Bound states of a network with four attractive vertices and one lead

The wires are AC, CE, CF, HI of length 1; AB, AD, BD, EG, FH, FI, GJ of length 2. A half-infinite lead starts at C. A continuous ψ has the energy ∫ψ′² + Σαψ(vertex)², with α = −3 at A and D; α = −2 at F and G; α = 0 at C and J; α = 2 at B, E, H and I. Count the levels λ = −κ² below the continuum, and bound them.

Bounds on λ and κ are rounded outwards (lower ones down, upper ones up), and for the supersolution κ coth κℓ is rounded down and κ/sinh κℓ up. Percentages and factors come from the printed bounds, and are rounded up.

For given vertex values, named after the vertices, the least energy is approached with ψ linear on the wires and nearly constant on the leads:

−A² + 3B² + 3C² − 2D² + 7E²/2 − G² + 7H²/2 + 7I²/2 + J²/2 − AB − 2AC − AD − BD − 2CE − 2CF − EG − FH − FI − GJ − 2HI
= (1/2)(J − G)² − (3/2)(G + E/3)² + (11/3)(E − 3C/11)² + 3(B − A/6 − D/6)² − (25/12)(D + 7A/25)² − (23/25)(A + 25C/23)² + (965/253)(C − 253F/965)² − (253/965)(F + 965H/506 + 965I/506)² + (4507/1012)(H − 47I/4507)² + (20070/4507)I².

With four negative squares, there are exactly four negative levels.

Cutting every wire at its midpoint lowers all levels, and forcing ψ = 0 at a vertex's neighbours raises the lowest. Either way, each attractive vertex is left at the centre of a star, whose κ solves one equation.

vertex | cut star | pinned star
A | κ[tanh(κ/2) + 2 tanh(κ)] = 3, κ ≤ 1.305 | κ[coth(κ) + 2 coth(2κ)] = 3, κ ≥ 0.828
D | κ[2 tanh(κ)] = 3, κ ≤ 1.622 | κ[2 coth(2κ)] = 3, κ ≥ 1.49
F | κ[tanh(κ/2) + 2 tanh(κ)] = 2, κ ≤ 1.005 | unbound: Σ1/ℓ = 2 ≥ 2
G | κ[2 tanh(κ)] = 2, κ ≤ 1.2 | κ[2 coth(2κ)] = 2, κ ≥ 0.957

So −2.64 ≤ λ₁ ≤ −2.22.

For given vertex values, the least energy plus κ²∫ψ² is a quadratic form. Its matrix Q has the diagonal α + κ×(leads) + Σκ coth κℓ and the off-diagonals −κ/sinh κℓ. At κ = 1.51, (κ coth κℓ, κ/sinh κℓ) is (1.664, 0.702) for ℓ = 1; (1.517, 0.148) for ℓ = 2. Rounded down and applied to (3, 1, 1, 20, 1, 1, 1, 1, 1, 1), Q gives

A: 1.698×3 − 0.148×(1 + 20) − 0.702×1 = 1.284
B: 5.034×1 − 0.148×(3 + 20) = 1.63
C: 6.502×1 − 0.702×(3 + 1 + 1) = 2.992
D: 0.034×20 − 0.148×(3 + 1) = 0.088
E: 5.181×1 − 0.702×1 − 0.148×1 = 4.331
F: 2.698×1 − 0.702×1 − 0.148×(1 + 1) = 1.7
G: 1.034×1 − 0.148×(1 + 1) = 0.738
H: 5.181×1 − 0.148×1 − 0.702×1 = 4.331
I: 5.181×1 − 0.148×1 − 0.702×1 = 4.331
J: 1.517×1 − 0.148×1 = 1.369

Such a positive vector with no negative row (a supersolution) makes Q positive semidefinite, so λ₁ ≥ −2.2801. In general Q has one negative pivot for each level below −κ². Take the pivots from A to J.

At κ = 1.503 they are 1.68, 5.01, 6.19, 0.0016, 5.06, 2.56, 1.02, 5.16, 5.06, 1.49, and at 1.502 the negative one is D's −0.00044, so −2.2591 ≤ λ₁ ≤ −2.2560.
At κ = 1.009 they are 0.409, 3.91, 3.12, −1.27, 4.16, 1.19, 0.072, 4.30, 4.11, 0.017, and at 1.008 the negative ones are D's −1.3 and J's −0.013, so −1.0181 ≤ λ₂ ≤ −1.0160.
At κ = 0.89 they are 0.135, 3.18, −2.34, 0.853, 3.36, 0.10, −0.202, 3.51, 2.82, 1.28, and at 0.889 the negative ones are C's −2.5, G's −0.36 and J's −0.024, so −0.7921 ≤ λ₃ ≤ −0.7903.
At κ = 0.454 they are −0.671, 3.55, 4.94, −1.55, 3.52, 0.141, −0.797, 2.35, 0.060, 0.776, and at 0.453 the negative ones are A's −0.67, D's −1.5, G's −0.80 and I's −0.011, so −0.20612 ≤ λ₄ ≤ −0.20520.

Against those upper bounds, κ² of the deepest cut stars overstates the binding energies by at most 17%, 68%, 83% and a factor of 5.0, and the supersolution, with κ set just above the numerical ground state's, overstates the first by at most 1.1%.